A sum of squares for three coupled anharmonic coordinates

(a) A particle in three dimensions has H = −∇² + V with V = 2x⁴ + x²y²/4 + 4y⁴ + 9y²z² + z⁴/2 + 9z² (ħ²/2m = 1). E₀ is its lowest energy. Enclose E₀ between a sum of squares and a Gaussian.
(b) As in (a), with V = 2x⁴ + 2x²y² + 4y⁴ + 9y²z² + z⁴/2 + 9z².
(c) As in (a), with V = 2x⁴ + 9x²y² + 4y⁴ + 9y²z² + z⁴/2 + 9z².

Bounds are rounded outwards (lower ones down, upper ones up). Gaps and percentages come from the rounded numbers as printed.

(a) For any real vector field W, H = ΣAᵢ†Aᵢ + U with Aᵢ = ∂ᵢ + Wᵢ and U = V + div W − |W|². So E₀ ≥ min U.

W = (3x/2, 3y/2, 3z/2) has div W = 9/2 and |W|² = 9x²/4 + 9y²/4 + 9z²/4, so
  U = 2x⁴ + x²y²/4 + 4y⁴ + 9y²z² + z⁴/2 − 9x²/4 − 9y²/4 + 27z²/4 + 9/2
    = 2(x² + y²/16 − 3z²/8 − 9/16)² + (511/128)(y² + 10z²/73 − 135/511)² + (21/146)(z² + 19/28)² + 3x²z²/2 + 8y²z² + 6z² + 789/224
and E₀ ≥ 789/224 > 3.52.

W = (4x/3, 11y/6, 19z/6) has div W = 19/3 and |W|² = 16x²/9 + 121y²/36 + 361z²/36, so
  U = 2x⁴ + x²y²/4 + 4y⁴ + 9y²z² + z⁴/2 − 16x²/9 − 121y²/36 − 37z²/36 + 19/3
    = 2(x² + y²/16 − z²/16 − 4/9)² + (511/128)(y² + 177z²/511 − 208/511)² + (27/2044)(z² − 121/243)² + x²z²/4 + 25y²z²/4 + 46133/8748
and E₀ ≥ 46133/8748 > 5.27.

Upper bound. Let ψ² be Gaussian with variances (α, β, δ) and mean 0, so that its kinetic energy is 1/(4α) + 1/(4β) + 1/(4δ). Here ⟨V⟩ = 6α² + αβ/4 + 12β² + 9βδ + 3δ²/2 + 9δ. With α = 3/10, β = 1/5 and δ = 3/20, E₀ ≤ (5/6 + 5/4 + 5/3) + (27/50 + 3/200 + 12/25 + 27/100 + 27/800 + 27/20) = 5151/800 < 6.44.

So 5.27 ≤ E₀ ≤ 6.44, a gap of 18% of the zero-point energy. Numerically (uncertified) E₀ ≈ 6.368. On the same scale the lower bounds 3.52 and 5.27 miss it by 45% and 17%, and the upper by 1.1%.

(b) W = (2x, 2y, 2z) has div W = 6 and |W|² = 4x² + 4y² + 4z², so
  U = 2x⁴ + 2x²y² + 4y⁴ + 9y²z² + z⁴/2 − 4x² − 4y² + 5z² + 6
    = 2(x² + y²/2 − z²/4 − 1)² + (7/2)(y² + z²/14 − 2/7)² + (5/14)(z² + 1/5)² + x²z² + 9y²z² + 4z² + 37/10
and E₀ ≥ 37/10 = 3.7.

W = (4x/3, 2y, 19z/6) has div W = 13/2 and |W|² = 16x²/9 + 4y² + 361z²/36, so
  U = 2x⁴ + 2x²y² + 4y⁴ + 9y²z² + z⁴/2 − 16x²/9 − 4y² − 37z²/36 + 13/2
    = 2(x² + y²/2 − 4/9)² + (7/2)(y² + 5z²/14 − 4/9)² + (3/56)(z² + 7/9)² + 13y²z²/2 + 3487/648
and E₀ ≥ 3487/648 > 5.38.

Upper bound. Here ⟨V⟩ = 6α² + 2αβ + 12β² + 9βδ + 3δ²/2 + 9δ. With α = 3/10, β = 1/5 and δ = 3/20, E₀ ≤ (5/6 + 5/4 + 5/3) + (27/50 + 3/25 + 12/25 + 27/100 + 27/800 + 27/20) = 1047/160 < 6.55.

So 5.38 ≤ E₀ ≤ 6.55, a gap of 18% of the zero-point energy. Numerically (uncertified) E₀ ≈ 6.466. On the same scale the lower bounds 3.70 and 5.38 miss it by 43% and 17%, and the upper by 1.3%.

(c) W = (2x, 2y, 2z) has div W = 6 and |W|² = 4x² + 4y² + 4z², so
  U = 2x⁴ + 9x²y² + 4y⁴ + 9y²z² + z⁴/2 − 4x² − 4y² + 5z² + 6
    = 2(x² + 5y²/4 − z²/4 − 1)² + (7/8)(y² − 3z²/7)² + 3z⁴/14 + 4x²y² + x²z² + 11y²z² + y² + 4z² + 4
and E₀ ≥ 4.

W = (5x/3, 2y, 3z) has div W = 20/3 and |W|² = 25x²/9 + 4y² + 9z², so
  U = 2x⁴ + 9x²y² + 4y⁴ + 9y²z² + z⁴/2 − 25x²/9 − 4y² + 20/3
    = 2(x² + 5y²/4 − 25/36)² + (7/8)(y² − 19/63)² + z⁴/2 + 4x²y² + 9y²z² + 3188/567
and E₀ ≥ 3188/567 > 5.62.

Upper bound. Here ⟨V⟩ = 6α² + 9αβ + 12β² + 9βδ + 3δ²/2 + 9δ. With α = 1/4, β = 1/6 and δ = 1/6, E₀ ≤ (1 + 3/2 + 3/2) + (3/8 + 3/8 + 1/3 + 1/4 + 1/24 + 3/2) = 55/8 < 6.88.

So 5.62 ≤ E₀ ≤ 6.88, a gap of 19% of the zero-point energy. Numerically (uncertified) E₀ ≈ 6.790. On the same scale the lower bounds 4.00 and 5.62 miss it by 41% and 17%, and the upper by 1.3%.